Freezing one spin at a time: a lower bound for an 11-site piece of the triangular lattice in the Hubbard model

The sites, with one orbital each, lie on a triangular grid:

   1
 2   3   4
       5   6   7   8
             9  10
              11

The 17 nearest-neighbour bonds are 1–2–…–8, 9–10–11, 1–3, 3–5, 4–6, 6–9, 7–9, 7–10, 8–10 and 9–11. The Hamiltonian is H = −t Σ hᵢⱼ + U Σ nᵢ↑nᵢ↓, where hᵢⱼ = Σσ (c†ᵢσ cⱼσ + h.c.) hops along a bond. Here t = −1 and U = 4, so energies are in units of |t|.

We bound E₀, the lowest energy of this finite lattice model with six electrons, from below using only 11×11 matrices.

Bounds are rounded outwards (lower ones down, upper ones up), unless marked “about”. Gaps and percentages come from the printed numbers.

The one-electron levels are −2.097, −1.618, −1.488, −1.159, −1 (twice), 0.162, 0.618, 1.497, 2.682 and 3.403, so six free electrons close a shell below a gap of 0.329. Minimizing the one-body part and the interaction separately gives about −10.41. From above, the best determinant found, which breaks spin symmetry with |n↑ − n↓| up to 0.60, gives −8.389 and a Lanczos vector of spin 0 over 27,225 determinants gives E₀ ≤ −8.533, a correlation energy of 0.144.

Every multiplet has a state with three electrons of each spin. Write H = H↑ + H↓, where H↑ has the up spins' one-body terms and half of the interaction. The down electrons don't move in H↑ (a Falicov–Kimball model), so its minimum is found by freezing them on three sites, raising those by 2, and filling the lowest three levels. H↓ has the same minimum. There are 165 patterns, in 64 symmetry classes, and all were bounded in interval arithmetic in <0.01 s. These are the lowest eight and the highest two. A bond is cut if just one of its ends holds a frozen electron.

frozen on | equivalent patterns | bonds cut | moving electrons there | energy ≥
{1, 2, 4} | 2 | 5 | 0.04 | −5.0192
{1, 2, 3} | 1 | 2 | 0.04 | −4.9385
{1, 3, 4} | 4 | 5 | 0.04 | −4.8738
{1, 4, 8} | 8 | 7 | 0.05 | −4.8657
{1, 2, 8} | 2 | 4 | 0.08 | −4.8543
{1, 4, 5} | 2 | 6 | 0.11 | −4.8450
{1, 4, 6} | 4 | 7 | 0.09 | −4.7191
{3, 4, 5} | 1 | 4 | 0.08 | −4.7182
{3, 6, 7} | 2 | 10 | not unique | −3.8438
{3, 6, 10} | 1 | 12 | not unique | −3.7769

With {1, 2, 4} frozen, the filled levels are −1.958, −1.618 and −1.443, and the next is −1.000. Before rounding, the filled levels add up to the table's first energy, so E₀ ≥ 2×(−5.0192) = −10.0384. That closes 20% of the distance from −10.41 to the upper bound and leaves 1045% of the correlation energy.

Nothing yet makes the frozen and the moving electrons share one density, as the two spins do at Sᶻ = 0 in any multiplet. Adding Σ wᵢ(nᵢ↑ − nᵢ↓) to H↑ and subtracting it from H↓ leaves H unchanged, and keeps the halves mirror images. A moving electron now pays wᵢ and a frozen one −wᵢ. The table gives mean densities per spin and site for the pattern above, each rounded on its own, and tuned values of w, with w₁ = 0.

equivalent sites | frozen | moving | trial state | w
1, 2 | 1 | 0.01 | 0.29 | 0
3 | 0 | 0.20 | 0.26 | 0.21
4, 5 | 1/2 | 0.13 | 0.34 | 0.06
6 | 0 | 0.37 | 0.27 | 0.29
7, 9 | 0 | 0.46 | 0.27 | 0.21
8, 11 | 0 | 0.33 | 0.20 | 0.16
10 | 0 | 0.58 | 0.29 | 0.2

lowest patterns now | bonds cut | filled levels' sum ≥ | Σw over the pattern | energy ≥
{1, 2, 3} | 2 | −4.3451 | 0.21 | −4.5551
{1, 3, 4} | 5 | −4.2847 | 0.27 | −4.5547
{7, 8, 11} | 6 | −4.0235 | 0.53 | −4.5535
{7, 8, 10} | 4 | −3.9808 | 0.57 | −4.5508
{6, 8, 10} | 8 | −3.8963 | 0.65 | −4.5463
{1, 4, 6} | 7 | −4.1960 | 0.35 | −4.5460

So E₀ ≥ 2×(−4.5551) = −9.1102, and the gap shrinks by 62%, to 401% of the correlation energy. For other U and electron numbers N the same steps give:

U | N | a lowest pattern at w = 0 | bonds cut | E₀ ≥ | with tuned w | E₀ ≤ (determinant)
−4 | 6 | {3, 7, 9} | 10 | −18.048 | −17.596 | −16.406
0.5 | 6 | {1, 2, 4} | 5 | −10.317 | −9.916 | −9.852
2 | 6 | {1, 2, 4} | 5 | −10.149 | −9.266 | −8.652
8 | 6 | {1, 2, 4} | 5 | −9.944 | −9.009 | −8.362
16 | 6 | {1, 2, 4} | 5 | −9.880 | −8.943 | −8.362
4 | 2 | {8} | 2 | −4.195 | −3.879 | −3.715
4 | 4 | {1, 2} | 2 | −7.337 | −6.918 | −6.566
4 | 8 | {1, 2, 4, 5} | 6 | −11.398 | −10.544 | −8.638
4 | 10 | {1, 2, 6, 8, 11} | 10 | −10.425 | −9.800 | −7.257
4 | 12 | {1, 4, 6, 7, 8, 11} | 11 | −6.859 | −6.313 | −3.876